Lowest level of a polyomino of 17 squares with repulsive, hard and free walls

· · A B · · · ·
· · C D E F · ·
· G H I J K L M
N O P Q · · · ·

In the union of these 17 unit squares, a particle has the energy ∫|∇ψ|² + ∮αψ², so that ∂ψ/∂n + αψ = 0 on the boundary. Here α = 0 (free, or Neumann) along the left of AC, the right of Q and the right of B; α = ∞ (hard, ψ = 0) along the bottom of JKLM, the top of EF and the top of LM; and α = 2 on every other wall. Bound the lowest eigenvalue λ, in the continuum. How does λ respond to a change of one wall?

Bounds are rounded outwards (lower ones down, upper ones up). Gaps come from the printed bounds.

Along a straight run of squares, the energy per unit probability is at least the lowest level of an interval with the same length and end coefficients.

direction | runs | length | α at the ends | level ≥
along x | AB | 2 | 0, 0 | 0
along x | CDEF, NOPQ | 4 | 0, 2 | 0.122
along x | GHIJKLM | 7 | 2, 2 | 0.154
along y | ACHP, BDIQ | 4 | 2, 2 | 0.399
along y | EJ, FK | 2 | ∞, ∞ | 2.467
along y | GO | 2 | 2, 2 | 1.159
along y | L, M | 1 | ∞, ∞ | 9.869
along y | N | 1 | 2, 2 | 2.960

No square's two runs are cheaper than A's, so slicing gives λ ≥ 0.399.

From above, try a piecewise bilinear ψ with these corner values:

 ·  ·  8  6  4  ·  ·  ·  ·
 ·  · 20 16  0  0  0  ·  ·
 ·  2 14 17  9  2  0  0  0
 0  5 13 13  0  0  0  0  0
 1  3  5  4  4  ·  ·  ·  ·

Summed over A to Q, ∫|∇ψ|² = (784 + 736 + 88 + 1078 + 304 + 16 + 622 + 60 + 940 + 304 + 16 + 0 + 0 + 84 + 336 + 436 + 460)/6 = 1044 and ∫ψ² = (6016 + 1840 + 10132 + 4492 + 412 + 16 + 2908 + 7338 + 3886 + 412 + 16 + 0 + 0 + 222 + 1680 + 2974 + 1180)/36 = 1209. The integral of ψ² is 688/3 where α = 2. So λ ≤ 4508/3627 ≤ 1.243.

Hersch's method gives each shared edge its own number p, and adds p∫ψ² over that edge to the energy on one side and −p∫ψ² on the other, which changes nothing in total. Each square then separates into intervals with these Robin coefficients at their ends (α at walls), and λ is at least the lowest square's level. The table gives each interval's two coefficients and its ground state, with rounded constants and coordinates measured within the square, and adds up the exact levels, each rounded down.

square | x ends: ground state | y ends: ground state | level ≥
A | (0, 0.21): cos(0.443x) | (−0.34, 2): sin(0.788(1−y) + 0.38) | 0.196 + 0.621 = 0.817
B | (−0.21, 0): cosh(0.475(1−x)) | (−0.07, 2): sin(1.03(1−y) + 0.47) | −0.226 + 1.056 = 0.830
C | (0, 0.17): cos(0.401x) | (0.36, 0.34): cos(0.813y − 0.42) | 0.160 + 0.660 = 0.820
D | (−0.17, 1.33): sin(0.815(1−x) + 0.55) | (0.09, 0.07): cos(0.397y − 0.22) | 0.664 + 0.157 = 0.821
E | (−1.33, 1.34): sinh(1.33(1−x) + 2.8) | (0.06, ∞): sin(1.61(1−y)) | −1.767 + 2.585 = 0.818
F | (−1.34, 2): sinh(1.30(1−x) + 0.77) | (0.02, ∞): sin(1.58(1−y)) | −1.686 + 2.507 = 0.821
G | (2, −1.03): sinh(0.913x + 0.49) | (0.38, 2): sin(1.29(1−y) + 0.57) | −0.835 + 1.654 = 0.819
H | (1.03, 0.12): cos(0.951x − 0.83) | (0.43, −0.36): sinh(0.288y + 0.81) | 0.904 − 0.083 = 0.821
I | (−0.12, 1.24): cos(0.835x + 0.14) | (0.24, −0.09): cos(0.350y − 0.60) | 0.697 + 0.122 = 0.819
J | (−1.24, 1.35): sinh(1.23(1−x) + 1.5) | (∞, −0.06): sin(1.53y) | −1.514 + 2.345 = 0.831
K | (−1.35, 3): sinh(1.27(1−x) + 0.45) | (∞, −0.02): sin(1.56y) | −1.602 + 2.427 = 0.825
L | (−3, 3): exp(−3x) | (∞, ∞): sin(πy) | −9.000 + 9.869 = 0.869
M | (−3, 2): cosh(3.00(1−x) + 0.80) | (∞, ∞): sin(πy) | −9.018 + 9.869 = 0.851
N | (2, −1.48): sinh(1.45x + 0.92) | (2, 2): cos(1.72y − 0.86) | −2.117 + 2.960 = 0.843
O | (1.48, −0.45): sin(0.519x + 0.34) | (2, −0.38): sin(0.742y + 0.36) | 0.269 + 0.550 = 0.819
P | (0.45, −0.03): cos(0.596x − 0.65) | (2, −0.43): sin(0.679y + 0.33) | 0.355 + 0.460 = 0.815
Q | (0.03, 0): cos(0.172(1−x)) | (2, −0.24): sin(0.889y + 0.42) | 0.029 + 0.790 = 0.819

Hence λ ≥ 0.815, set by P. Subdividing tightens this. Each row below uses the optimal p on its grid for the lower bound, and Rayleigh–Ritz with piecewise biquadratic functions for the upper one. Graded parts grow as 1:3:5:… from both ends.

parts per side | numbers p | functions | lower | upper | gap/upper | time
1 | 22 | 74 | 0.821 | 1.027 | 20% | 9 ms
2 equal | 112 | 286 | 0.863 | 0.997 | 13% | 20 ms
4 graded | 496 | 1118 | 0.910 | 0.969 | 6.1% | 60 ms
8 graded | 2080 | 4414 | 0.934 | 0.959 | 2.6% | 0.2 s
16 graded | 8512 | 17534 | 0.9449 | 0.9550 | 1.1% | 1.1 s

With a single wall changed, the same two methods give these enclosures of λ, for seven of the 14 walls.

wall | α | lower | upper
top of EF | ∞ → 0 | 0.7417 | 0.7476
top of LM | ∞ → 0 | 0.941 | 0.956
bottom of JKLM | ∞ → 0 | 0.7581 | 0.7658
left of AC | 0 → ∞ | 1.396 | 1.425
right of B | 0 → ∞ | 1.024 | 1.033
right of Q | 0 → ∞ | 0.996 | 1.007
top of N | 2 → 0 | 0.934 | 0.949